Temple's bound by hand for the lowest S level of charges −3, −1, +13 with masses 3, 2, 12

Particles 1, 2 and 3 have charges −3, −1, +13 and masses 3, 2, 12, and move in continuous space. With ħ = 1,
H = p₁²/6 + p₂²/4 + p₃²/24 − 39/r₁ − 13/r₂ + 3/r₁₂,
where r₁ and r₂ are measured from particle 3 and p₃ = −p₁ − p₂.
The S sector has L = 0 and even parity. Its continuum starts at E∞ = −1825.2, the 1s energy of the pair (1, 3), whose reduced mass is 2.4. Enclose its lowest level E₁ with a single exponential, relative to the binding energy B = E∞ − E₁.

Bounds are rounded outwards (lower ones down, upper ones up). Gaps and the final percentages come from the printed numbers.

Removing the recoil. Particle 3's kinetic energy and a share of particle 1's attraction form a hydrogenic problem, so p₃²/24 − 7.8/r₁ ≥ −12 × 7.8²/2. That leaves an atom with a fixed centre:
H ≥ H′ = p₁²/6 + p₂²/4 − 31.2/r₁ − 13/r₂ + 3/r₁₂ − 365.04

The next level. Removing the positive term 3/r₁₂ lowers the first levels to −1994.2 (1s1s), −1867.45 (1s2s) and −1843.97… (1s3s). On 1s1s and 1s2s, r₁₂ has the matrix D ≈ [0.06046, −0.02093; −0.02093, 0.2315], and by Cauchy–Schwarz 1/r₁₂ is at least the operator that is D⁻¹ on them and 0 elsewhere (Bazley's projection). Adding 3D⁻¹ to their energies gives [−1942.98, 4.63; 4.63, −1854.07], with eigenvalues −1943.22 and −1853.83. 1s3s and the higher states stay put, so, rounding down, E₂ ≥ −1853.9. With no level in between, (H − E₁)(H + 1853.9) ≥ 0, which is Temple's E₁ ≥ ⟨H⟩ − σ²/(−1853.9 − ⟨H⟩) for a state with ⟨H⟩ < −1853.9 and variance σ².

An uncorrelated function. Take φ = exp(−93.6r₁ − 6.5r₂), with θᵢ the angle at particle i:
Hφ/φ ≈ −1837.5229 − 221/(24r₂) + 3/r₁₂ − 50.7 cos θ₃.
Here ⟨1/r₂⟩ = 6.5, ⟨1/r₁₂⟩ ≈ 6.447 and ⟨cos θ₃⟩ = 0, so ⟨H⟩ ≈ −1837.5229 − 59.8542 + 19.3410 = −1878.0361, which rounds up to −1878.03. Also ⟨1/r₁₂²⟩ ≈ 81.32, ⟨1/r₂²⟩ = 84.5, ⟨1/(r₂r₁₂)⟩ = 453258/5929, ⟨cos² θ₃⟩ = 1/3 and ⟨cos θ₃/r₁₂⟩ ≈ 0.3690. The covariances of 1/r₂, 1/r₁₂ and cos θ₃ are
[42.25, 34.54, 0; 34.54, 39.76, 0.3690; 0, 0.3690, 0.3333].
Weighted by the coefficients in Hφ/φ, the diagonal gives 3582.5 + 357.8 + 856.7 and the cross terms −2020.6, so σ² ≈ 2776. Subtracting 2776/24.13 gives −1993.1 ≤ E₁ ≤ −1878.03.

A correlated function. Take φ = exp(−93.6r₁ − 5.5r₂ − 1.1r₁₂):
Hφ/φ ≈ −1834.527 − 235/(24r₂) + 47/(12r₁₂) − 34.32 cos θ₁ − 3.025 cos θ₂ − 42.9 cos θ₃.
Here ⟨1/r₂⟩ ≈ 6.5908, ⟨1/r₁₂⟩ ≈ 6.5539, ⟨cos θ₁⟩ ≈ 0.058268, ⟨cos θ₂⟩ ≈ 0.99161 and ⟨cos θ₃⟩ ≈ 0.011654, so ⟨H⟩ ≈ −1834.527 − 64.535 + 25.669 − 2.000 − 3.000 − 0.500 = −1878.893, which rounds up to −1878.89. The covariances of 1/r₂, 1/r₁₂, cos θ₁, cos θ₂ and cos θ₃ are
[43.11, 35.51, 0.3794, −0.1492, −0.001754; 35.51, 41.36, −0.008510, −0.1448, 0.3794; 0.3794, −0.008510, 0.3328, −0.001547, −0.3287; −0.1492, −0.1448, −0.001547, 0.001679, −0.001594; −0.001754, 0.3794, −0.3287, −0.001594, 0.3335].
Weighted by the coefficients in Hφ/φ, the diagonal gives 4133 + 634 + 392 + 0.02 + 614 and the cross terms −3569, so σ² ≈ 2204. Subtracting 2204/24.99 gives −1967.1 ≤ E₁ ≤ −1878.89.

For scale, a separate calculation with 111 Hylleraas terms gives −1915.251 ≤ E₁ ≤ −1915.233, whose upper end gives B ≈ 90.0. These are several choices of exp(−αr₁ − βr₂ + γr₁₂), some tuned on a coarse grid:
choice | α, β, γ | E₁ ≤ | σ² | E₁ ≥ | gap/B
hydrogenic | 93.6, 156/7, 0 | −1907.66 | 10414 | −2101.4 | 2.2
tuned for ⟨H⟩ at γ = 0 | 93.6, 18, 0 | −1913.2 | 6290 | −2019.3 | 1.2
tuned for Temple at γ = 0 | 93.6, 6.5, 0 | −1878.03 | 2776 | −1993.1 | 1.3
tuned for ⟨H⟩ | 93.1, 15.5, −2.6 | −1914.78 | 4098 | −1982.1 | 0.75
tuned for Temple | 93.6, 5.5, −1.1 | −1878.89 | 2204 | −1967.1 | 0.98
exact cusps | 93.6, 156/7, 3.6 | −1905.66 | 25890 | −2406 | 5.6

One more term, ψ = (1 + t f) exp(−93.6r₁ − 5.5r₂ − 1.1r₁₂), with t chosen for the lower bound:
f | t | E₁ ≤ | σ² | E₁ ≥ | gap/B
r₁r₂ cos θ₃ | 0.54 | −1878.89 | 2193 | −1966.7 | 0.98
The table leaves out f = r₁₂, r₁₂², (r₁ − r₂)², r₁r₂, r₁, r₂, r₂² and (r₁₂ − r₂), each of which removes under 3% of the lower bound's error. For f = r₁r₂ cos θ₃, in Lehmann's form, E₁ ≥ −1853.9 + ‖(H + 1853.9)ψ‖²/⟨ψ|H + 1853.9|ψ⟩ ≈ −1853.9 − (2828 − 38.03t + 35.21t²)/(24.99 + 0.01715t − 0.01443t²), which at t = 0.54 is at least −1966.7.

Measured from −1915.233, that function's upper bound is 40% of B higher and its lower bound 57% lower, against 88% without repulsion. Bazley's small matrix itself gives E₁ ≥ −1943.3, which is 31% lower, and so beats every Temple bound from these one- and two-term functions.